The spin of seven strongly repelling electrons on an eight-dot piece of the triangular lattice

The dots, with one orbital each, lie on a triangular grid:

 1   2   3   4
   5   6   7
 8

The 12 nearest-neighbour bonds are 1–2–3–4, 5–6–7, 1–5, 2–5, 2–6, 3–6, 3–7, 4–7 and 5–8. The Hamiltonian is H = −t Σ hᵢⱼ + U Σ nᵢ↑nᵢ↓, where hᵢⱼ = Σσ (c†ᵢσ cⱼσ + h.c.) hops along a bond. Here t = 1, so energies are in units of t.

This finite Hubbard model holds seven electrons, and E(S) is its lowest energy with total spin S. Which spin does the ground state have at large U, and from which U on can that be proved?

Each U that suffices for the proof is rounded up, as are bounds marked ≤. Ratios come from the printed numbers.

The one-electron levels are −3.39299, −1.84863, −0.35605, 0, 0.63190, 1.21253, 1.75324 and 2. The fully polarized state fills the lowest seven, for an energy of −2.0000 at any U. There is one hole, and the product of the matrix elements −t is negative around the loop through dots 1, 2 and 5, so Nagaoka's sign condition fails. Let T be the hopping, P project on states with no doubly occupied dot, and Q = 1 − P. At U = ∞ only PTP is left.

S | multiplets in P | in Q | lowest of T | lowest of PTP
1/2 | 112 | 2240 | −11.1953 | −2.88517
3/2 | 112 | 1232 | −10.2074 | −2.84592
5/2 | 48 | 168 | −7.1462 | −2.71659
7/2 | 8 | 0 | −2.0000 | −2.00000

The doublet wins at U = ∞, and since that state feels no repulsion, its energy E* ≈ −2.88517 is an upper bound at every U. For another spin, let γ be the height of PTP above E*, and κ the depth of T below E*, so that Q(H − E*)Q ≥ U − κ. With B = QTP, the Schur complement shows that this spin lies above E* once U > κ + ‖B(PTP − E*)⁻¹B†‖, and more crudely once U > κ + ‖B‖²/γ. For S = 3/2 the crude value is about 7.3222 + 22.66/0.03925. Keeping all of QHQ gives the exact U at which the spin passes E*. Each value is rounded up and verified (2.2 s in all), and covers every larger U. S = 7/2 has no states in Q, and stays above E*.

S | κ | γ | ‖B‖² | U that suffices: crude | with the resolvent | with all of QHQ
3/2 | 7.3222 | 0.03925 | 22.66 | 585 | 533 | 525
5/2 | 4.2610 | 0.16858 | 14.97 | 93.1 | 91.6 | 86.2

So the ground state is a doublet for every U ≥ 525. The crude test asks for 1.11 times that, and the resolvent for 1.02 times. The doublet's own energy is lower at finite U, and an upper bound found at one U holds for all smaller U. Using it in place of E* extends the proof a step at a time.

from U | E(1/2) ≤ | first other spin to reach it | proved down to U
525 | −2.9289 | 3/2 | 249
249 | −2.9776 | 3/2 | 157
157 | −3.0321 | 3/2 | 111
111 | −3.0934 | 3/2 | 83.2
83.2 | −3.1634 | 3/2 | 64.8
64.8 | −3.2428 | 3/2 | 51.8
51.8 | −3.3328 | 3/2 | 42.1
42.1 | −3.4357 | 3/2 | 34.7

Together these prove S = 1/2 for all U ≥ 34.7, where we stop. Uncertified values of E(S) − E*, for the spins that depend on U, are:

U | S = 1/2 | S = 3/2 | S = 5/2
10 | −2.142 | −1.867 | −1.107
20 | −1.141 | −0.966 | −0.522
50 | −0.464 | −0.371 | −0.119
100 | −0.231 | −0.166 | 0.023
200 | −0.115 | −0.064 | 0.095
500 | −0.046 | −0.002 | 0.139
1000 | −0.023 | 0.019 | 0.154

Other electron numbers N < 8 go the same way. Near ties at U = ∞ are left undecided.

N | E* | other S | κ | γ | ‖B‖² | U with the resolvent | with all of QHQ
2 | −5.6659 (S = 0) | 1 | −0.4243 | 0.4243 | 0.00 | 0 | 0
3 | −6.5558 (S = 1/2) | 3/2 | −0.9581 | 0.9581 | 0.00 | 0 | 0
4 | −6.8103 (S = 0) | 1 | 2.1804 | 0.1894 | 15.92 | 66.1 | 60
4 | the same | 2 | −1.2126 | 1.2126 | 0.00 | 0 | 0
5 | −6.3406 (S = 1/2) | 3/2 | 2.6501 | 0.4428 | 16.04 | 34.9 | 29.2
5 | the same | 5/2 | −1.3748 | 1.3748 | 0.00 | 0 | 0
6 | −4.989 (S = 0 or 1, within 0.01) | – | – | – | – | – | –